Raising a lower bound one three-body moment at a time: 4 electrons in 4 orbitals of the singlet C#[C][Ge][C]#C

The singlet C₄H₂Ge (SMILES C#[C][Ge][C]#C, with its heavy atoms numbered from the left). Bond lengths in Å: C2–Ge 1.96. We keep 4 electrons in 4 localized RHF/def2-SVP orbitals, and freeze the other 54. Filled in the mean field: 1 = σ(C2–Ge), 2 = sp(Ge). Empty: 3 = p(Ge), 4 = σ*(C2–Ge).

Let a_p and b_p remove an up and a down electron from orbital p, and E_pq = a_p†a_q + b_p†b_q. Then H = Σ h_pq E_pq + ½ Σ (pq|rs) (E_pq E_rs − δ_qr E_ps) is defined by these rounded integrals, with h_pq = h_qp and (pq|rs) = (qp|rs) = (rs|pq). Any others are set to zero. That can drop small repulsion integrals. With that and the rounding, this H is only a model of the active space. Energies are in millihartree.
h11 = −1786, h22 = −1435, h33 = −1163, h44 = −1068, h12 = −125, h14 = −32, h24 = 106
(11|11) = 607, (11|22) = 276, (11|33) = 297, (11|44) = 459, (22|22) = 441, (22|33) = 351, (22|44) = 329, (33|33) = 352, (33|44) = 315, (44|44) = 413
(12|12) = 10, (13|13) = 9, (14|14) = 102, (23|23) = 68, (24|24) = 45, (34|34) = 22
(11|12) = 17, (11|14) = 106, (11|24) = −64, (22|12) = 4, (22|14) = −46, (22|24) = 12, (33|12) = 11, (33|14) = −30, (33|24) = −15, (44|12) = 12, (44|14) = 45, (44|24) = −33
(12|14) = −11, (12|24) = −17, (13|23) = 10, (13|34) = −12, (14|24) = −8, (23|34) = −17

E₀ is the lowest energy of this finite-basis H for N↑ = 2 up and N↓ = 2 down electrons. Write u_p = a_p†a_p and d_p = b_p†b_p for the occupations. ⟨H⟩ is linear in the moments, the expectation values of normal-ordered products, which make up the reduced density matrices (RDMs). As H is real, we can take the state to be real, so that a product and its adjoint have the same moment. We also average every state over exchanging up and down, so that ⟨d1⟩ = ⟨u1⟩ and so on. Minimizing ⟨H⟩ over all values of the moments that meet a chosen set of necessary conditions is a semidefinite program, and gives a lower bound (the variational 2-RDM method, or bootstrap).

The N-representability conditions that we impose are:
- Sum rules: ⟨(N↑ − 2)X⟩ = ⟨(N↓ − 2)X⟩ = 0, where X is 1, a_p†a_q or b_p†b_q.
- Products of occupations have the moments of some probability distribution over determinants. Any other moment has the box bounds ±0.5.
- The square O†O has ⟨O†O⟩ ≥ 0 for every real combination O of the operators in a chosen basis, so that their moment matrix ⟨A†B⟩ is positive semidefinite. It has a block for each way of changing N↑ and N↓, up to exchanging them: a†a (with b†b and 1), a†b, aa, ba, a†a†, a†b†, a and a†. Complete blocks give the P (pair), Q (hole pair) and G (particle–hole) conditions.

This H is small enough to diagonalize, so we do that first. To make a trial state, we take the main kets of the exact lowest state, and optimize and round their amplitudes. This trial state, which we don't normalize, gives an upper bound. In its kets, pq creates the singlet pair a_p†b_q† + a_q†b_p†, and pp creates a_p†b_p†.
ψ = 200|11 22⟩ − 24|11 33⟩ − 15|22 44⟩ − 7|11 44⟩ − 3|12 44⟩ + 2|33 44⟩
Its energy is U ≈ −4327.764, and its correlation energy, counted from its first ket, is 17.8. The orbitals hold 1.99, 1.97, 0.03 and 0.01 electrons. By the gap we mean U minus the lower bound, and by a gain or loss a rise or fall of the lower bound.

Let T be a product that moves one or two electrons, and let Π project on a pattern of occupations of some spin orbitals that T leaves alone, its spectators. The Cauchy–Schwarz inequality gives |⟨ΠT⟩| ≤ √(⟨ΠT†T⟩⟨ΠTT†⟩), which is the condition from a 2×2 moment matrix. For T = a1†a2, say, T†T = u2(1 − u1) and TT† = u1(1 − u2). So the right side has the probabilities of the determinants that ΠT acts on and leads to, and our distribution gives both. With one spectator for a T that moves two electrons, or two for a T that moves one, the left sides for all the patterns share a single new three-body moment z: the average of T times the spectators' occupations. Each confines z to an interval, and if the intervals don't meet, the minimizer is ruled out.

We start with these operators in the basis:
Complete blocks: a†a, a†b
The bound is then −4337.26.

At each step we add one three-body moment with its inequalities. A candidate's conflict is the highest lower end of its intervals minus the lowest upper end, which is never positive in a true state. We work it out for every new moment whose patterns can all occur. Where it is positive, we shortlist the moments with the largest conflicts, the best by a cheap score that uses ψ, and a few at random. We try each candidate by solving again, and keep the best. Those that we show or work through are picked afterwards: the winner, and a random sample of the others. Choices are made before rounding, and ties or very near ties are broken arbitrarily. Gains, losses and computed bounds follow from the rounded gaps, so a very small gain or loss shows as zero. Moments, matrix entries, weights and other diagnostics are each rounded from unrounded values, so they can disagree in the last digits, or show as zero when small. Numbers are computed in floating point unless they are called proved. Proved bounds are rounded outwards, and the windows between them come from the printed numbers, as do percentages. By the minimizer we mean the optimal moments, taken near their analytic centre if they aren't unique.

Step 1. The gap is 9.50. We try 14 candidates, and show 6.
The off-diagonal moments that lower the minimizer's energy most, relative to ψ, are ⟨a1†b1†b4a4⟩ = −0.12 (−0.07 in ψ; coefficient 204 in ⟨H⟩, counting every term with this moment), ⟨a2†b2†b4a4⟩ = −0.12 (−0.03 in ψ; coefficient 90 in ⟨H⟩), ⟨a2†a4⟩ = −0.009 (0.000 in ψ; coefficient 424 in ⟨H⟩) and ⟨d1a1†a4⟩ = −0.007 (0.000 in ψ; coefficient 424 in ⟨H⟩).
The minimizer's likeliest determinants, leaving out mirror images, have these probabilities (and in ψ): u1u2d1d2 0.98 (0.98), u3u4d3d4 0.014 (0.0001), u1u3d1d3 0.0022 (0.014).
(a) Take T = a1†a4 and z = ⟨u2d4T⟩. The minimizer has ⟨T⟩ = −0.0062 (0.000 in ψ; coefficient −128 in ⟨H⟩), ⟨u2T⟩ = −0.0062 (0.000 in ψ; coefficient −116 in ⟨H⟩) and ⟨d4T⟩ = 0.0008 (0.0000 in ψ; coefficient 180 in ⟨H⟩).
For u2 = 1 and d4 = 1, |z| ≤ √(0.000044 × 0.000092) = 0.0001.
For u2 = 1 and d4 = 0, |⟨u2T⟩ − z| ≤ √(0.0000116 × 0.98) = 0.0034, so −0.0096 ≤ z ≤ −0.0028.
For u2 = 0 and d4 = 1, |⟨d4T⟩ − z| ≤ √(0.014 × 0.000049) = 0.0008, so 0.0000 ≤ z ≤ 0.0016.
For u2 = 0 and d4 = 0, |⟨T⟩ − ⟨u2T⟩ − ⟨d4T⟩ + z| ≤ √(0.000065 × 0.0022) = 0.0004, so 0.0004 ≤ z ≤ 0.0012.
The conflict is 0.0032, and adding z gains 0.02.
(b) Take T = a1†b1†b4a4 and z = ⟨u2T⟩. The minimizer has ⟨T⟩ = −0.117 (−0.07 in ψ; coefficient 204 in ⟨H⟩).
For u2 = 1, |z| ≤ √(0.000015 × 0.98) = 0.004.
For u2 = 0, |⟨T⟩ − z| ≤ √(0.014 × 0.0022) = 0.006, so −0.123 ≤ z ≤ −0.111.
The conflict is 0.107, and adding z gains 6.16.
Other candidates:
T | spectators | conflict | gain
a1†a4 | d1, d2 | 0.0025 | 0.02
a1†b1†b3a3 | u4 | 0.11 | 1.57
a2†b2†b3a3 | u1 | 0.079 | 4.08
a2†b2†b4a4 | u3 | 0.12 | 6.06
We keep T = a1†b1†b4a4 with spectator u2.

Step 2. The gap is 3.34. We try 14 candidates, and show 8.
(a) Take T = a1†a4 and z = ⟨d3d4T⟩. The minimizer has ⟨T⟩ = −0.0099 (0.000 in ψ; coefficient −128 in ⟨H⟩), ⟨d3T⟩ = 0.0001 (0.00000 in ψ; coefficient −120 in ⟨H⟩) and ⟨d4T⟩ = 0.0009 (0.0000 in ψ; coefficient 180 in ⟨H⟩).
For d3 = 1 and d4 = 1, |z| ≤ √(0.0030 × 0.00022) = 0.0008.
For d3 = 1 and d4 = 0, |⟨d3T⟩ − z| ≤ √(0.00022 × 0.0167) = 0.0019, so −0.0018 ≤ z ≤ 0.0020.
For d3 = 0 and d4 = 1, |⟨d4T⟩ − z| ≤ √(0.0062 × 0) = 0.0000, so 0.0009 ≤ z ≤ 0.0009.
For d3 = 0 and d4 = 0, |⟨T⟩ − ⟨d3T⟩ − ⟨d4T⟩ + z| ≤ √(0 × 0.97) = 0.0000, so 0.0109 ≤ z ≤ 0.0109.
The conflict is 0.0101, and adding z gains 0.02.
(b) Take T = a1†b1†b4a2 and z = ⟨u4T⟩. The minimizer has ⟨T⟩ = 0.0042 (0.000 in ψ; coefficient −44 in ⟨H⟩).
For u4 = 1, |z| ≤ √(0.0060 × 0) = 0.0000.
For u4 = 0, |⟨T⟩ − z| ≤ √(0 × 0.016) = 0.0000, so 0.0042 ≤ z ≤ 0.0042.
The conflict is 0.0042, and adding z gains 0.09.
Other candidates:
T | spectators | conflict | gain
a2†a4 | d1, d2 | 0.0095 | 0.00
a1†b2†b4a4 | u2 | 0.0036 | 0.00
a2†b2†b3a3 | u1 | 0.012 | 0.63
a2†b2†b3a3 | u4 | 0.012 | 0.63
a2†b2†b4a4 | u1 | 0.036 | 1.13
a2†b2†b4a4 | u3 | 0.036 | 1.13
We keep T = a2†b2†b4a4 with spectator u1.

Step 3. The gap is 2.213. We try 15 candidates, and show 8.
(a) Take T = a1†b1†b3a3 and z = ⟨u2T⟩. The minimizer has ⟨T⟩ = −0.039 (0.00 in ψ; coefficient 18 in ⟨H⟩).
For u2 = 1, |z| ≤ √(0 × 0.97) = 0.000.
For u2 = 0, |⟨T⟩ − z| ≤ √(0.00091 × 0.0015) = 0.001, so −0.040 ≤ z ≤ −0.038.
The conflict is 0.038, and adding z gains 0.409.
(b) Take T = a2†b2†b3a3 and z = ⟨u1T⟩. The minimizer has ⟨T⟩ = −0.1317 (−0.118 in ψ; coefficient 136 in ⟨H⟩).
For u1 = 1, |z| ≤ √(0.01551 × 0.9724) = 0.1228.
For u1 = 0, |⟨T⟩ − z| ≤ √(0.00107 × 0.0060) = 0.0025, so −0.1342 ≤ z ≤ −0.1292.
The conflict is 0.0064, and adding z gains 0.310.
Other candidates:
T | spectators | conflict | gain
a1†a4 | u2, d1 | 0.0064 | 0.008
a1†a4 | u3, d2 | 0.00058 | 0.000
a2†a4 | d1, d2 | 0.015 | 0.110
a2†a4 | d3, d4 | 0.014 | 0.055
a1†b1†b3a3 | u4 | 0.038 | 0.409
a1†b1†b4a2 | u3 | 0.00076 | 0.005
We keep T = a1†b1†b3a3 with spectator u2.

Step 4. The gap is 1.804. We try 15 candidates, and show 9.
The minimizer's likeliest determinants, leaving out mirror images, have these probabilities (and in ψ): u1u2d1d2 0.97 (0.98), u1u3d1d3 0.015 (0.014), u2u4d2d4 0.0061 (0.0055), u1u4d1d4 0.0013 (0.0012), u1u2d1d3 0.0009 (0.0000), u1u4d3d4 0.0007 (0.0000), u3u4d3d4 0.0004 (0.0001).
(a) Take T = a2†a4 and z = ⟨d1d2T⟩. The minimizer has ⟨T⟩ = −0.0127 (0.000 in ψ; coefficient 424 in ⟨H⟩), ⟨d1T⟩ = −0.0120 (0.000 in ψ; coefficient −256 in ⟨H⟩) and ⟨d2T⟩ = −0.0139 (0.000 in ψ; coefficient 48 in ⟨H⟩).
For d1 = 1 and d2 = 1, |z| ≤ √(0 × 0.97) = 0.0000.
For d1 = 1 and d2 = 0, |⟨d1T⟩ − z| ≤ √(0.0021 × 0.00125) = 0.0016, so −0.0136 ≤ z ≤ −0.0104.
For d1 = 0 and d2 = 1, |⟨d2T⟩ − z| ≤ √(0.00016 × 0.00014) = 0.0001, so −0.0140 ≤ z ≤ −0.0138.
For d1 = 0 and d2 = 0, |⟨T⟩ − ⟨d1T⟩ − ⟨d2T⟩ + z| ≤ √(0.0011 × 0) = 0.0000, so −0.0132 ≤ z ≤ −0.0132.
The conflict is 0.0138, and adding z gains 0.073.
(b) Take T = a1†b1†b4a2 and z = ⟨u4T⟩. The minimizer has ⟨T⟩ = 0.00071 (0.0000 in ψ; coefficient −44 in ⟨H⟩).
For u4 = 1, |z| ≤ √(0.0061 × 0) = 0.00000.
For u4 = 0, |⟨T⟩ − z| ≤ √(0.00000000029 × 0.016) = 0.00000, so 0.00071 ≤ z ≤ 0.00071.
The conflict is 0.00071, and adding z gains 0.001.
Other candidates:
T | spectators | conflict | gain
a1†a2 | d1, d3 | 0.0034 | 0.371
a1†a4 | u2, d1 | 0.0055 | 0.013
a1†a4 | d1, d2 | 0.0053 | 0.005
a2†a4 | d2, d3 | 0.014 | 0.066
a2†a4 | d3, d4 | 0.013 | 0.041
a1†b2†b4a4 | u2 | 0.023 | 0.025
a1†b2†b4a4 | u3 | 0.023 | 0.025
We keep T = a1†a2 with spectators d1 and d3.

Step 5. The gap is 1.433. We try 15 candidates, and show 8.
Take T = a3†b3†b4a4 and z = ⟨u1T⟩. The minimizer has ⟨T⟩ = −0.0107 (0.004 in ψ; coefficient 44 in ⟨H⟩).
For u1 = 1, |z| ≤ √(0.00141 × 0.0161) = 0.0048.
For u1 = 0, |⟨T⟩ − z| ≤ √(0.0059 × 0.000058) = 0.0006, so −0.0113 ≤ z ≤ −0.0101.
The conflict is 0.0053, and adding z gains 0.142.
Other candidates:
T | spectators | conflict | gain
a2†a4 | d1, d2 | 0.015 | 0.119
a2†a4 | d1, d3 | 0.00050 | 0.049
a2†a4 | d1, d4 | 0.015 | 0.086
a2†a4 | d2, d3 | 0.015 | 0.025
a1†b2†b4a4 | u2 | 0.017 | 0.021
a1†b2†b4a4 | u3 | 0.017 | 0.021
a1†b4†b2a2 | d3 | 0.0011 | 0.047
We keep T = a3†b3†b4a4 with spectator u1.

Step 6. The gap is 1.291. We try 15 candidates, and show 7.
(a) Take T = a2†b2†b3a3 and z = ⟨u1T⟩. The minimizer has ⟨T⟩ = −0.1282 (−0.118 in ψ; coefficient 136 in ⟨H⟩).
For u1 = 1, |z| ≤ √(0.01563 × 0.9741) = 0.1234.
For u1 = 0, |⟨T⟩ − z| ≤ √(0.00045 × 0.0057) = 0.0016, so −0.1298 ≤ z ≤ −0.1266.
The conflict is 0.0032, and adding z gains 0.162.
(b) Take T = a2†b4†b3a3 and z = ⟨u4T⟩. The minimizer has ⟨T⟩ = 0.00124 (0.0000 in ψ; coefficient −68 in ⟨H⟩).
For u4 = 1, |z| ≤ √(0.0000459 × 0.0057) = 0.00051.
For u4 = 0, |⟨T⟩ − z| ≤ √(0.016 × 0) = 0.00000, so 0.00124 ≤ z ≤ 0.00124.
The conflict is 0.00073, and adding z gains 0.003.
Other candidates:
T | spectators | conflict | gain
a2†a4 | d1, d2 | 0.014 | 0.106
a2†a4 | d2, d3 | 0.014 | 0.018
a1†b2†b3a3 | d4 | 0.0056 | 0.001
a1†b2†b4a4 | u3 | 0.017 | 0.022
a2†b2†b3a3 | u4 | 0.0032 | 0.162
We keep T = a2†b2†b3a3 with spectator u1.

Step 7. The gap is 1.129. We try 14 candidates, and show 8.
The minimizer's likeliest determinants, leaving out mirror images, have these probabilities (and in ψ): u1u2d1d2 0.97 (0.98), u1u3d1d3 0.016 (0.014), u2u4d2d4 0.0054 (0.0055), u1u4d1d4 0.0016 (0.0012), u2u4d3d4 0.0003 (0.0000), u1u4d2d3 0.0002 (0.0000), u3u4d3d4 0.0002 (0.0001).
(a) Take T = a2†a4 and z = ⟨d1d2T⟩. The minimizer has ⟨T⟩ = −0.0138 (0.000 in ψ; coefficient 424 in ⟨H⟩), ⟨d1T⟩ = −0.0131 (0.000 in ψ; coefficient −256 in ⟨H⟩) and ⟨d2T⟩ = −0.0147 (0.000 in ψ; coefficient 48 in ⟨H⟩).
For d1 = 1 and d2 = 1, |z| ≤ √(0.0000155 × 0.97) = 0.0039.
For d1 = 1 and d2 = 0, |⟨d1T⟩ − z| ≤ √(0.0018 × 0.00022) = 0.0006, so −0.0137 ≤ z ≤ −0.0125.
For d1 = 0 and d2 = 1, |⟨d2T⟩ − z| ≤ √(0.00066 × 0.00011) = 0.0003, so −0.0150 ≤ z ≤ −0.0144.
For d1 = 0 and d2 = 0, |⟨T⟩ − ⟨d1T⟩ − ⟨d2T⟩ + z| ≤ √(0.00023 × 0.000016) = 0.0001, so −0.0141 ≤ z ≤ −0.0139.
The conflict is 0.0105, and adding z gains 0.095.
(b) Take T = a1†b2†b4a4 and z = ⟨d1T⟩. The minimizer has ⟨T⟩ = 0.0170 (0.0147 in ψ; coefficient −32 in ⟨H⟩).
For d1 = 1, |z| ≤ √(0.000210 × 0.975) = 0.0143.
For d1 = 0, |⟨T⟩ − z| ≤ √(0.00046 × 0) = 0.0000, so 0.0170 ≤ z ≤ 0.0170.
The conflict is 0.0027, and adding z gains 0.003.
Other candidates:
T | spectators | conflict | gain
a1†a4 | d1, d2 | 0.0017 | 0.000
a2†a4 | u3, d2 | 0.0010 | 0.071
a1†b2†b3a3 | u2 | 0.0022 | 0.000
a1†b2†b3a3 | u4 | 0.0022 | 0.000
a1†b2†b4a4 | d3 | 0.0027 | 0.003
a1†b4†b3a3 | d2 | 0.00028 | 0.000
We keep T = a2†a4 with spectators d1 and d2.

Step 8. The gap is 1.034. We try 13 candidates, and show 6.
(a) Take T = a1†b2†b4a4 and z = ⟨u3T⟩. The minimizer has ⟨T⟩ = 0.0165 (0.0147 in ψ; coefficient −32 in ⟨H⟩).
For u3 = 1, |z| ≤ √(0.00043 × 0) = 0.0000.
For u3 = 0, |⟨T⟩ − z| ≤ √(0.0000000017 × 0.97) = 0.0000, so 0.0165 ≤ z ≤ 0.0165.
The conflict is 0.0165, and adding z gains 0.017.
(b) Take T = a2†b4†b3a3 and z = ⟨d2T⟩. The minimizer has ⟨T⟩ = 0.00130 (0.0000 in ψ; coefficient −68 in ⟨H⟩).
For d2 = 1, |z| ≤ √(0 × 0.0057) = 0.00000.
For d2 = 0, |⟨T⟩ − z| ≤ √(0.016 × 0.0000000017) = 0.00001, so 0.00129 ≤ z ≤ 0.00131.
The conflict is 0.00129, and adding z gains 0.003.
Other candidates:
T | spectators | conflict | gain
a1†a4 | d1, d4 | 0.00052 | 0.089
a1†b2†b3a3 | u4 | 0.0045 | 0.003
a2†b4†b3a3 | u4 | 0.0013 | 0.004
a2†b4†b3a3 | d1 | 0.0013 | 0.003
We keep T = a1†a4 with spectators d1 and d4.

Step 9. The gap is 0.945. We try 10 candidates, and show 8.
(a) Take T = a2†a4 and z = ⟨u1d2T⟩. The minimizer has ⟨T⟩ = −0.00820 (0.000 in ψ; coefficient 424 in ⟨H⟩), ⟨u1T⟩ = −0.00793 (0.000 in ψ; coefficient −212 in ⟨H⟩) and ⟨d2T⟩ = −0.00869 (0.000 in ψ; coefficient 48 in ⟨H⟩).
For u1 = 1 and d2 = 1, |z| ≤ √(0.0003379 × 0.9753) = 0.01815.
For u1 = 1 and d2 = 0, |⟨u1T⟩ − z| ≤ √(0.00156 × 0.000114) = 0.00042, so −0.00835 ≤ z ≤ −0.00751.
For u1 = 0 and d2 = 1, |⟨d2T⟩ − z| ≤ √(0.000059 × 0.00013) = 0.00009, so −0.00878 ≤ z ≤ −0.00860.
For u1 = 0 and d2 = 0, |⟨T⟩ − ⟨u1T⟩ − ⟨d2T⟩ + z| ≤ √(0.00027 × 0.000132) = 0.00019, so −0.00861 ≤ z ≤ −0.00823.
The conflict is 0.00025, and adding z gains 0.012.
(b) Take T = a1†b2†b4a4 and z = ⟨d3T⟩. The minimizer has ⟨T⟩ = 0.0171 (0.0147 in ψ; coefficient −32 in ⟨H⟩).
For d3 = 1, |z| ≤ √(0.00028 × 0.000058) = 0.0001.
For d3 = 0, |⟨T⟩ − z| ≤ √(0.000208 × 0.975) = 0.0142, so 0.0029 ≤ z ≤ 0.0313.
The conflict is 0.0028, and adding z gains 0.005.
Other candidates:
T | spectators | conflict | gain
a2†a4 | u3, d2 | 0.00025 | 0.012
a1†b2†b4a4 | u3 | 0.0023 | 0.002
a1†b2†b4a4 | d1 | 0.0027 | 0.005
a1†b4†b2a2 | u3 | 0.00036 | 0.007
a1†b4†b2a2 | u4 | 0.00036 | 0.007
a1†b4†b2a2 | d3 | 0.00026 | 0.005
We keep T = a2†a4 with spectators u1 and d2.

Step 10. The gap is 0.933. We try 12 candidates, and show 10.
The minimizer's likeliest determinants, leaving out mirror images, have these probabilities (and in ψ): u1u2d1d2 0.98 (0.98), u1u3d1d3 0.016 (0.014), u2u4d2d4 0.0056 (0.0055), u1u4d1d4 0.0015 (0.0012), u3u4d3d4 0.0002 (0.0001).
(a) Take T = a1†b2†b4a4 and z = ⟨d1T⟩. The minimizer has ⟨T⟩ = 0.01708 (0.0147 in ψ; coefficient −32 in ⟨H⟩).
For d1 = 1, |z| ≤ √(0.0002377 × 0.9753) = 0.01523.
For d1 = 0, |⟨T⟩ − z| ≤ √(0.00028 × 0.000074) = 0.00014, so 0.01694 ≤ z ≤ 0.01722.
The conflict is 0.00171, and adding z gains 0.003.
(b) Take T = a1†b4†b2a2 and z = ⟨u3T⟩. The minimizer has ⟨T⟩ = 0.00079 (0.0000 in ψ; coefficient −68 in ⟨H⟩).
For u3 = 1, |z| ≤ √(0.00018 × 0) = 0.00000.
For u3 = 0, |⟨T⟩ − z| ≤ √(0.000019 × 0.00155) = 0.00017, so 0.00062 ≤ z ≤ 0.00096.
The conflict is 0.00062, and adding z gains 0.017.
Other candidates:
T | spectators | conflict | gain
a1†a2 | d1, d4 | 0.00021 | 0.003
a1†a2 | d2, d3 | 0.00021 | 0.003
a1†a4 | d1, d2 | 0.00046 | 0.000
a1†b2†b3a3 | d4 | 0.0013 | 0.000
a1†b2†b4a4 | u2 | 0.0022 | 0.002
a1†b2†b4a4 | u3 | 0.0022 | 0.002
a1†b2†b4a4 | d3 | 0.0017 | 0.003
a1†b4†b2a2 | u4 | 0.00062 | 0.017
We keep T = a1†b4†b2a2 with spectator u3.

Step 11. The gap is 0.916. We try 8 candidates.
(a) Take T = a1†b2†b4a4 and z = ⟨u3T⟩. The minimizer has ⟨T⟩ = 0.01723 (0.0147 in ψ; coefficient −32 in ⟨H⟩).
For u3 = 1, |z| ≤ √(0.00024 × 0.000119) = 0.00017.
For u3 = 0, |⟨T⟩ − z| ≤ √(0.0002418 × 0.9753) = 0.01536, so 0.00187 ≤ z ≤ 0.03259.
The conflict is 0.00170, and adding z gains 0.001.
(b) Take T = a1†b2†b4a4 and z = ⟨d3T⟩. The minimizer has ⟨T⟩ = 0.01723 (0.0147 in ψ; coefficient −32 in ⟨H⟩).
For d3 = 1, |z| ≤ √(0.00024 × 0.000040) = 0.00010.
For d3 = 0, |⟨T⟩ − z| ≤ √(0.0002458 × 0.9754) = 0.01548, so 0.00175 ≤ z ≤ 0.03271.
The conflict is 0.00165, and adding z gains 0.005.
Other candidates:
T | spectators | conflict | gain
a1†a2 | d1, d4 | 0.00028 | 0.013
a1†a2 | d2, d3 | 0.00028 | 0.013
a1†b2†b4a4 | u2 | 0.0017 | 0.001
a1†b2†b4a4 | d1 | 0.0016 | 0.005
a1†b4†b3a3 | d1 | 0.00027 | 0.001
a1†b4†b3a3 | d2 | 0.00027 | 0.001
We keep T = a1†a2 with spectators d1 and d4.

With 11 three-body moments, the bound is −4328.667 and the gap is 0.903. We stop here, because our limited search finds no candidate that gains much, though a wider one might. This is what each of the earlier moments is now worth:
T | spectators | gain when added | loss if removed now
a1†b1†b4a4 | u2 | 6.16 | 0.213
a2†b2†b4a4 | u1 | 1.13 | 0.695
a1†b1†b3a3 | u2 | 0.409 | 0.215
a1†a2 | d1, d3 | 0.371 | 0.040
a3†b3†b4a4 | u1 | 0.142 | 0.177
a2†b2†b3a3 | u1 | 0.162 | 0.072
a2†a4 | d1, d2 | 0.095 | 0.033
a1†a4 | d1, d4 | 0.089 | 0.076
a2†a4 | u1, d2 | 0.012 | 0.013
a1†b4†b2a2 | u3 | 0.017 | 0.027
Adding all the 229 other such moments whose patterns can all occur would leave a gap of 0.873.
For comparison, complete P, Q and G conditions with our distribution over determinants but none of these inequalities would leave a gap of 0.937. Adding the T1 and T2 conditions as well, ⟨O†O + OO†⟩ ≥ 0 for every cubic O, would leave 0.208.

The sum-of-squares certificate for the conditions that we chose, rounded to rational numbers and verified in exact arithmetic, proves E₀ ≥ −4328.668.

With the trial state, we have proved −4328.668 ≤ E₀ ≤ −4327.763, a window of 0.905, or 5.1% of ψ's correlation energy. Our earlier diagonalization gave E₀ ≈ −4327.971, so the lower bound is off by 0.697 and the upper by 0.208.